Concavity in a coupling for hard-core bosons on a wheel with seven spokes

The bonds ⟨ij⟩ are 1–2, 1–7, 1–8, 2–3, 2–8, 3–4, 3–8, 4–5, 4–8, 5–6, 5–8, 6–7, 6–8, 7–8. N bosons, at most one to a site, have H = Σ [V nᵢnⱼ − t(bᵢ†bⱼ + bⱼ†bᵢ)]. Bound the lowest eigenvalue E(V) over the whole range given, and at its midpoint the ground-state mean O of dH/dV, which is Σ nᵢnⱼ.
  (a) N = 3; t = 1; −6 ≤ V ≤ −2
  (b) N = 3; t = 1; 0 ≤ V ≤ 4
  (c) N = 3; t = 1; 0 ≤ V ≤ 2

Bounds are rounded outwards (lower ones down, upper ones up). Percentages come from the rounded numbers as printed.

(a) No off-diagonal element is positive, so by Perron–Frobenius some ground state is nonnegative and has every symmetry. Up to the site permutations (1 2 3 4 5 6 7) and (1 2)(3 7)(4 6), the amplitudes (with their weights) are ψ₁ on 11100000 (7), ψ₂ on 11010000 (14), ψ₃ on 11001000 (7), ψ₄ on 11000001 (7), ψ₅ on 10101000 (7), ψ₆ on 10100001 (7), ψ₇ on 10010001 (7). The weight w counts the configurations that share an amplitude. H is symmetric for the squared norm Σ wψ², and ⟨H⟩ = Σ wψ(Hψ)/Σ wψ². On the amplitudes, H acts as
  (Hψ)₁ = 2Vψ₁ − 2ψ₂ − 2ψ₄ − ψ₆
  (Hψ)₂ = −ψ₁ + (−1 + V)ψ₂ − ψ₃ − ψ₄ − ψ₅ − ψ₆ − ψ₇
  (Hψ)₃ = −2ψ₂ + Vψ₃ − ψ₄ − 2ψ₅ − 2ψ₇
  (Hψ)₄ = −2ψ₁ − 2ψ₂ − ψ₃ + 3Vψ₄ − 2ψ₆
  (Hψ)₅ = −2ψ₂ − 2ψ₃ − 2ψ₅ − 2ψ₆ − ψ₇
  (Hψ)₆ = −ψ₁ − 2ψ₂ − 2ψ₄ − 2ψ₅ + 2Vψ₆ − 2ψ₇
  (Hψ)₇ = −2ψ₂ − 2ψ₃ − ψ₅ − 2ψ₆ + (−2 + 2V)ψ₇

For any positive ψ, the lowest level is a weighted average of the entry-by-entry ratios Hψ/ψ, as the overlap of ψ with that nonnegative ground state shows. So the least ratio is a lower bound (Barta). Barta's bound at the two ends:
  at V = −6, ψ = (14, 7, 6, 39, 4, 17, 11) gives Hψ = (−277, −140, −119, −784, −79, −340, −218) and E ≥ −784/39 ≥ −20.11
  at V = −2, ψ = (3, 3, 3, 5, 3, 5, 5) gives Hψ = (−33, −33, −33, −55, −33, −55, −55) and E ≥ −11
A minimum of linear functions is concave, so in between E lies above the chord through these bounds: E ≥ −6.445 + 2.2775V.

The trial state (6, 4, 4, 13, 3, 8, 7) gives
  E ≤ [−1764 − 2520 − 1148 − 3640 − 945 − 3360 − 2401 + (504 + 224 + 112 + 3549 + 896 + 686)V]/(252 + 224 + 112 + 1183 + 63 + 448 + 343) = (−15778 + 5971V)/2625,
so −15.555 ≤ E(−4) ≤ −15.1. The midpoint's ground state is a trial state at both ends, so E(midpoint ± s) ≤ E(midpoint) ± sO. Thus (−11 + 15.1)/2 ≤ O ≤ (−15.1 + 20.11)/2, or 2.050 ≤ O ≤ 2.505. Numerically (uncertified) E(−4) ≈ −15.116 and O ≈ 2.278, so the range is 20% of |O|.

(b) Now
  (Hψ)₁ = 2Vψ₁ − 2ψ₂ − 2ψ₄ − ψ₆
  (Hψ)₂ = −ψ₁ + (−1 + V)ψ₂ − ψ₃ − ψ₄ − ψ₅ − ψ₆ − ψ₇
  (Hψ)₃ = −2ψ₂ + Vψ₃ − ψ₄ − 2ψ₅ − 2ψ₇
  (Hψ)₄ = −2ψ₁ − 2ψ₂ − ψ₃ + 3Vψ₄ − 2ψ₆
  (Hψ)₅ = −2ψ₂ − 2ψ₃ − 2ψ₅ − 2ψ₆ − ψ₇
  (Hψ)₆ = −ψ₁ − 2ψ₂ − 2ψ₄ − 2ψ₅ + 2Vψ₆ − 2ψ₇
  (Hψ)₇ = −2ψ₂ − 2ψ₃ − ψ₅ − 2ψ₆ + (−2 + 2V)ψ₇

Barta's bound at the two ends:
  at V = 0, ψ = (27, 41, 45, 37, 58, 54, 58) gives Hψ = (−210, −320, −351, −289, −454, −415, −454) and E ≥ −227/29 ≥ −7.83
  at V = 4, ψ = (6, 17, 22, 7, 55, 16, 16) gives Hψ = (−16, −71, −95, −16, −236, −68, −69) and E ≥ −95/22 ≥ −4.32
The chord gives E ≥ −7.83 + 0.8775V.

The trial state (3, 7, 8, 4, 15, 7, 8) gives
  E ≤ [−609 − 5096 − 3584 − 1176 − 8610 − 3479 − 4200 + (126 + 686 + 448 + 336 + 686 + 896)V]/(63 + 686 + 448 + 112 + 1575 + 343 + 448) = (−26754 + 3178V)/3675,
so −6.075 ≤ E(2) ≤ −5.55. The ends then give (−4.32 + 5.55)/2 ≤ O ≤ (−5.55 + 7.83)/2, or 0.615 ≤ O ≤ 1.140. Numerically E(2) ≈ −5.559 and O ≈ 0.868, so the range is 60% of |O|.

(c) Now
  (Hψ)₁ = 2Vψ₁ − 2ψ₂ − 2ψ₄ − ψ₆
  (Hψ)₂ = −ψ₁ + (−1 + V)ψ₂ − ψ₃ − ψ₄ − ψ₅ − ψ₆ − ψ₇
  (Hψ)₃ = −2ψ₂ + Vψ₃ − ψ₄ − 2ψ₅ − 2ψ₇
  (Hψ)₄ = −2ψ₁ − 2ψ₂ − ψ₃ + 3Vψ₄ − 2ψ₆
  (Hψ)₅ = −2ψ₂ − 2ψ₃ − 2ψ₅ − 2ψ₆ − ψ₇
  (Hψ)₆ = −ψ₁ − 2ψ₂ − 2ψ₄ − 2ψ₅ + 2Vψ₆ − 2ψ₇
  (Hψ)₇ = −2ψ₂ − 2ψ₃ − ψ₅ − 2ψ₆ + (−2 + 2V)ψ₇

Barta's bound at the two ends:
  at V = 0, ψ = (27, 41, 45, 37, 58, 54, 58) gives Hψ = (−210, −320, −351, −289, −454, −415, −454) and E ≥ −227/29 ≥ −7.83
  at V = 2, ψ = (12, 27, 33, 15, 58, 29, 31) gives Hψ = (−65, −151, −181, −79, −325, −158, −174) and E ≥ −174/31 ≥ −5.62
The chord gives E ≥ −7.83 + 1.105V.

The trial state (4, 7, 8, 5, 12, 8, 9) gives
  E ≤ [−896 − 5194 − 3416 − 1610 − 6636 − 3920 − 4788 + (224 + 686 + 448 + 525 + 896 + 1134)V]/(112 + 686 + 448 + 175 + 1008 + 448 + 567) = (−26460 + 3913V)/3444,
so −6.725 ≤ E(1) ≤ −6.54. The ends then give (−5.62 + 6.54) ≤ O ≤ (−6.54 + 7.83), or 0.920 ≤ O ≤ 1.290. Numerically E(1) ≈ −6.550 and O ≈ 1.117, so the range is 33% of |O|.